From D towards DQG, one inequality at a time: PH₂, (7e, 6o)

The model geometry is C2v, with these bond lengths in Å: each P–H 1.43. Angle: H1–P–H2 91°. H is the Coulomb Hamiltonian of 7 electrons in the 6 natural orbitals of a ²B₁ CASSCF/def2-SVP solution, with 5 inner orbitals (3 a₁, 1 b₁, 1 b₂) kept full. This finite model is defined by its integrals in double precision, and its lower bounds say nothing about the continuum.

Orbitals (C2v labels; main atomic weights):
1 (a₁): on P; P 3s 80%, H 1s 9%
2 (a₁): σ(P–H); P 3p 62%, H 1s 37%
3 (b₂): σ(P–H); H 1s 53%, P 3p 46%
4 (b₁): P 3pπ
5 (b₂): σ*(P–H); P 3p 54%, H 1s 45%
6 (a₁): σ*(P–H); H 1s 48%, P 3p 33%

The determinant Φ with occupations |222100⟩ and unpaired spins up lies at −341.7582 hartree. E is H's lowest doublet eigenvalue, in millihartree (mEh) from there, and −E will be called the correlation energy. Starting from the D lower bound, how much does each short violated inequality of type Q or G buy?

Energy bounds are rounded outwards (lower ones down, upper ones up). The gaps and percentages that follow come from the printed numbers.

⟨H⟩ is linear in the one- and two-electron density matrices (the moments), so its minimum under conditions that every state obeys is a lower bound, here certified in interval arithmetic. The minimizing moments are called the optimum. With annihilators a, occupations n = a†a and their total N, ⟨B†B⟩ ≥ 0 for any linear combination B of monomials aa (D), a†a† (Q) or a†a (G). With S_z = S = 1/2, the sum rules are ⟨X(N↑ − 4)⟩ = ⟨X(N↓ − 3)⟩ = ⟨XS₊⟩ = 0 for X = 1 or a†a.

Full CI (49 ²B₁ functions) gives a state Ψ with the leading weights |222100⟩ 0.968, |211111⟩ 0.010, |220120⟩ 0.0057, |122101⟩ 0.0031, |202120⟩ 0.0031, |220102⟩ 0.0026 and occupations 1.993, 1.977, 1.971, 1.000, 0.034, 0.026. Ψ proves E ≤ −36.45 and is numerically exact, so a lower bound's gap to that is its own slack. D gives E ≥ −2382.3, a gap of 6436% of the correlation energy, and DQG gives E ≥ −39.16 (7.4%, in 0.1 s). Each step below finds a few monomials that expose a violation in the last optimum, imposes the condition on all their combinations (a small block of its matrix), and minimizes again. Progress is given as a share of the way from D to DQG. Moments are uncertified, and those of the D optimum include the occupations 2.660, 0.845, 3.300, 0.016, 0.095, 0.084.

Step 1. The optimum violates G on orbitals 1 [on P] and 3 [σ(P–H)]. For B = a†₃↑a₁↑, B†B = n₁↑(1−n₃↑) = n₁↑ − n₁↑n₃↑ has the mean 0.014 in Ψ, but −2.900 in that optimum. Then E ≥ −2166.3, up by 216.0, and 9.2% of the way.

Step 2. The optimum violates G on orbitals 1 [on P] and 2 [σ(P–H)]. For B = a†₁↑a₂↑, B†B = (1−n₁↑)n₂↑ = n₂↑ − n₁↑n₂↑ has the mean 0.002 in Ψ, but −1.793 in that optimum. Then E ≥ −2041.8, up by 124.5, and 15% of the way.

Step 3. The optimum violates G on orbitals 1 [on P] and 2, 3 [σ(P–H)]. Take B₁ = a†₃↑a₁↓ and B₂ = a†₂↑a₃↓.
rounded mean of | Ψ | after step 2
B₁†B₁ = n₁↓(1−n₃↑) = n₁↓ − n₁↓n₃↑ | 0.014 | 0.007
B₂†B₂ = (1−n₂↑)n₃↓ = n₃↓ − n₂↑n₃↓ | 0.006 | −0.465
B₁†B₂ = a†₁↓a₃↑a†₂↑a₃↓ = a†₁↓a†₂↑a₃↓a₃↑ | 0.001 | 2.334
The last column's −0.465 for B₂ is already impossible, and the cross term makes it worse. For B = B₁ − B₂, ⟨B†B⟩ = 0.007 − 0.465 − 2×2.334 = −5.126, against 0.018 in Ψ. Then E ≥ −1880.1, up by 161.7, and 21% of the way.

Step 4. The optimum violates G on orbitals 1 [on P] and 3 [σ(P–H)]. Take B₁ = a†₃↓a₁↓ and B₂ = a†₁↑a₃↑.
rounded mean of | Ψ | after step 3
B₁†B₁ = n₁↓(1−n₃↓) = n₁↓ − n₁↓n₃↓ | 0.015 | −0.165
B₂†B₂ = (1−n₁↑)n₃↑ = n₃↑ − n₁↑n₃↑ | 0.002 | −0.204
B₁†B₂ = a†₁↓a₃↓a†₁↑a₃↑ = a†₁↑a†₁↓a₃↓a₃↑ | 0.003 | −1.586
The last column's −0.204 for B₂ is already impossible, and the cross term makes it worse. For B = B₁ + B₂, ⟨B†B⟩ = −0.165 − 0.204 − 2×1.586 = −3.541, against 0.023 in Ψ. Then E ≥ −1796.0, up by 84.1, and 25% of the way.

Step 5. The optimum violates G on orbitals 2, 3 [σ(P–H)]. For B = a†₂↑a₃↑, B†B = (1−n₂↑)n₃↑ = n₃↑ − n₂↑n₃↑ has the mean 0.011 in Ψ, but −1.198 in that optimum. Then E ≥ −1634.1, up by 161.9, and 32% of the way.

Step 6. The optimum violates G on orbitals 1 [on P] and 2 [σ(P–H)]. Take B₁ = a†₂↑a₁↓ and B₂ = a†₁↑a₁↓.
rounded mean of | Ψ | after step 5
B₁†B₁ = n₁↓(1−n₂↑) = n₁↓ − n₁↓n₂↑ | 0.011 | 0.104
B₂†B₂ = (1−n₁↑)n₁↓ = n₁↓ − n₁↑n₁↓ | 0.001 | −0.372
B₁†B₂ = −n₁↓a†₁↑a₂↑ | 0.000 | −1.123
The last column's −0.372 for B₂ is already impossible, and the cross term makes it worse. For B = B₁ + B₂, ⟨B†B⟩ = 0.104 − 0.372 − 2×1.123 = −2.514, against 0.012 in Ψ. Then E ≥ −1558.4, up by 75.7, and 35% of the way.

Step 7. The optimum violates G on orbitals 1 [on P] and 2, 3 [σ(P–H)]. Take B₁ = a†₁↑a₃↓ and B₂ = a†₃↑a₂↓.
rounded mean of | Ψ | after step 6
B₁†B₁ = (1−n₁↑)n₃↓ = n₃↓ − n₁↑n₃↓ | 0.002 | −0.073
B₂†B₂ = n₂↓(1−n₃↑) = n₂↓ − n₂↓n₃↑ | 0.009 | −0.283
B₁†B₂ = a†₃↓a₁↑a†₃↑a₂↓ = −a†₃↑a†₃↓a₂↓a₁↑ | 0.001 | 1.011
The last column's −0.283 for B₂ is already impossible, and the cross term makes it worse. For B = B₁ − B₂, ⟨B†B⟩ = −0.073 − 0.283 − 2×1.011 = −2.378, against 0.009 in Ψ. Then E ≥ −1445.1, up by 113.3, and 40% of the way.

Step 8. The optimum violates G on orbitals 1 [on P] and 2 [σ(P–H)]. Take B₁ = a†₁↓a₁↑ and B₂ = a†₂↓a₁↑.
rounded mean of | Ψ | after step 7
B₁†B₁ = n₁↑(1−n₁↓) = n₁↑ − n₁↑n₁↓ | 0.003 | −0.161
B₂†B₂ = n₁↑(1−n₂↓) = n₁↑ − n₁↑n₂↓ | 0.011 | −0.305
B₁†B₂ = −n₁↑a†₂↓a₁↓ | 0.001 | −1.014
The last column's −0.305 for B₂ is already impossible, and the cross term makes it worse. For B = B₁ + B₂, ⟨B†B⟩ = −0.161 − 0.305 − 2×1.014 = −2.494, against 0.016 in Ψ. Then E ≥ −1373.1, up by 72.0, and 43% of the way.

Step 9. The optimum violates G on orbitals 1 [on P], 2, 3 [σ(P–H)] and 5 [σ*(P–H)]. Take B₁ = a†₁↑a₅↑ and B₂ = a†₃↑a₂↑.
rounded mean of | Ψ | after step 8
B₁†B₁ = (1−n₁↑)n₅↑ = n₅↑ − n₁↑n₅↑ | 0.002 | 0.274
B₂†B₂ = n₂↑(1−n₃↑) = n₂↑ − n₂↑n₃↑ | 0.014 | −0.171
B₁†B₂ = a†₅↑a₁↑a†₃↑a₂↑ = −a†₃↑a†₅↑a₂↑a₁↑ | 0.000 | 0.925
The last column's −0.171 for B₂ is already impossible, and the cross term makes it worse. For B = B₁ − B₂, ⟨B†B⟩ = 0.274 − 0.171 − 2×0.925 = −1.747, against 0.016 in Ψ. Then E ≥ −1300.6, up by 72.5, and 46% of the way.

Step 10. The optimum violates G on orbitals 1 [on P] and 2 [σ(P–H)]. Take B₁ = a†₂↑a₁↑ and B₂ = a†₂↓a₁↓.
rounded mean of | Ψ | after step 9
B₁†B₁ = n₁↑(1−n₂↑) = n₁↑ − n₁↑n₂↑ | 0.012 | −0.040
B₂†B₂ = n₁↓(1−n₂↓) = n₁↓ − n₁↓n₂↓ | 0.012 | −0.263
B₁†B₂ = a†₁↑a₂↑a†₂↓a₁↓ = −a†₁↑a†₂↓a₂↑a₁↓ | 0.001 | −0.864
The last column's −0.263 for B₂ is already impossible, and the cross term makes it worse. For B = B₁ + B₂, ⟨B†B⟩ = −0.040 − 0.263 − 2×0.864 = −2.031, against 0.026 in Ψ. Then E ≥ −1252.2, up by 48.4, and 48% of the way.

Some later steps, taken in the same way:
step | type | the block's lowest eigenvalue | E ≥ | of the way | gap over −E
15 | G | −0.63 | −1153.1 | 52% | 3064%
20 | Q | −0.67 | −1004.9 | 59% | 2657%
30 | G | −0.46 | −785.7 | 68% | 2056%
40 | Q | −0.31 | −633.9 | 75% | 1639%

At step 10, withdrawing the block of step 1, 2, 3, 4, 5, 6, 7, 8, 9 or 10 would cost under 0.1, 8.7, 123.1, 104.6, under 0.1, 148.9, 137.8, 93.7, 100.0 or 48.4 mEh. After step 40, the whole matrices still have an eigenvalue of −0.68 in Q and −1.6 in G.